A vacancy with 6 nuclei, in a field

An electron spin 1/2 has H = 200 Sᶻ + Σ A S·I (model values, MHz) with 3 × ¹⁴N (I = 1, A = 20) and 3 × ¹⁴N (I = 1, A = 5). Bound the lowest energy E at M = Sᶻ + Σ Iᶻ = −5/2, −1/2 and 7/2.

Bounds are rounded outwards (lower ones down, upper ones up), and the pieces' minima and the coefficients in Hψ/ψ are rounded down. Gains and percentages come from the printed bounds.

A star of bonds has no sign problem, so by Perron–Frobenius each group's total spin K is maximal in the lowest state, K = (3, 3). Give each a piece A S·K + βSᶻ − μm, with m = Sᶻ + Kᶻ. These sum to H − μM if Σβ = 200 + μ, and then E ≥ μM + the sum of their minima. Their lower Breit–Rabi levels are −A/4 − μm − ½√(A²(K+½)² + 2Aβm + β²), or AK/2 ± β/2 − μm in the stretched states m = ±(K+½). With μ = 0, β = (160, 40) gives E ≥ −112.820 − 28.205 = −141.025 at every M.

Barta's bound is E ≥ min Hψ/ψ for any ψ > 0, with the off-diagonal elements made negative. View a group as 2K qubits with n up, and take ψ = Π zⁿ. To the diagonal energy, flip-flops add −Σ|A|z(2K − n)/2 with the electron up, and −Σ|A|n/(2z) with it down.

M = −5/2. The basis state Sᶻ = −1/2, Kᶻ = (1, −3) gives E ≤ −(200 + 20×1 − 5×3)/2 = −102.5. With μ = −9 the minima are:
  A = 20, β = 179, at m = 1/2: −5 + 4.5 − ½√(70² + 3580 + 179²) ≥ −101.150
  A = 5, β = 12, at m = −7/2 (stretched): 7.5 − 6 − 31.5 ≥ −30.000
So E ≥ −101.150 − 30.000 + 22.5 = −108.65. With z = (3.06, 0.232), Hψ/ψ is at least:
  electron up, Σn = 3: −124.58 + 40.6n₁ + 3.08n₂, least at (0, 3): −115.34
  electron down, Σn = 4: −62.5 − 13.268n₁ − 13.276n₂, least at (0, 4): −115.604
So E ≥ −115.604 by Barta. Diagonalizing 9 states certifies [−108.6230, −108.6229], with ⟨Kᶻ⟩ ≈ (0.95, −2.98).

M = −1/2. The basis state Sᶻ = −1/2, Kᶻ = (3, −3) gives E ≤ −(200 + 20×3 − 5×3)/2 = −122.5. With μ = −7.9 the minima are:
  A = 20, β = 178, at m = 5/2: −5 + 19.75 − ½√(70² + 17800 + 178²) ≥ −101.852
  A = 5, β = 14.1, at m = −7/2 (stretched): 7.5 − 7.05 − 27.65 ≥ −27.200
So E ≥ −101.852 − 27.200 + 3.95 = −125.102. With z = (3.56, 0.243), Hψ/ψ is at least:
  electron up, Σn = 5: −154.745 + 45.6n₁ + 3.107n₂, least at (0, 5): −139.21
  electron down, Σn = 6: −62.5 − 12.809n₁ − 12.789n₂, least at (6, 0): −139.354
So E ≥ −139.354 by Barta. Diagonalizing 13 states certifies [−125.0979, −125.0978], with ⟨Kᶻ⟩ ≈ (2.98, −2.99).

M = 7/2. The basis state Sᶻ = −1/2, Kᶻ = (3, 1) gives E ≤ −(200 + 20×3 + 5×1)/2 = −132.5. With μ = −2.25 the minima are:
  A = 20, β = 135, at m = 5/2: −5 + 5.625 − ½√(70² + 13500 + 135²) ≥ −95.064
  A = 5, β = 62.75, at m = 1/2: −1.25 + 1.125 − ½√(17.5² + 313.75 + 62.75²) ≥ −33.880
So E ≥ −95.064 − 33.880 − 7.875 = −136.819. With z = (8.25, 36), Hψ/ψ is at least:
  electron up, Σn = 9: −972.5 + 92.5n₁ + 92.5n₂, least at (6, 3): −140
  electron down, Σn = 10: −62.5 − 11.213n₁ − 2.57n₂, least at (6, 4): −140.058
So E ≥ −140.058 by Barta. Diagonalizing 7 states certifies [−135.2065, −135.2064], with ⟨Kᶻ⟩ ≈ (2.97, 1.01).

Each bound's distance from the upper end of E's enclosure, relative to that end's gain below the basis state. The last two bounds optimize a log ψ that is quadratic in the n's:
M | gain | pieces | Barta | quadratic, lower | quadratic, upper
−5/2 | 6.1229 | 0.44% | 114% | −108.6231 (<0.01%) | −108.6229 (<0.01%)
−1/2 | 2.5978 | 0.16% | 549% | −125.0981 (0.012%) | −125.0977 (<0.01%)
7/2 | 2.7064 | 60% | 179% | −135.46 (9.4%) | −135.2058 (0.022%)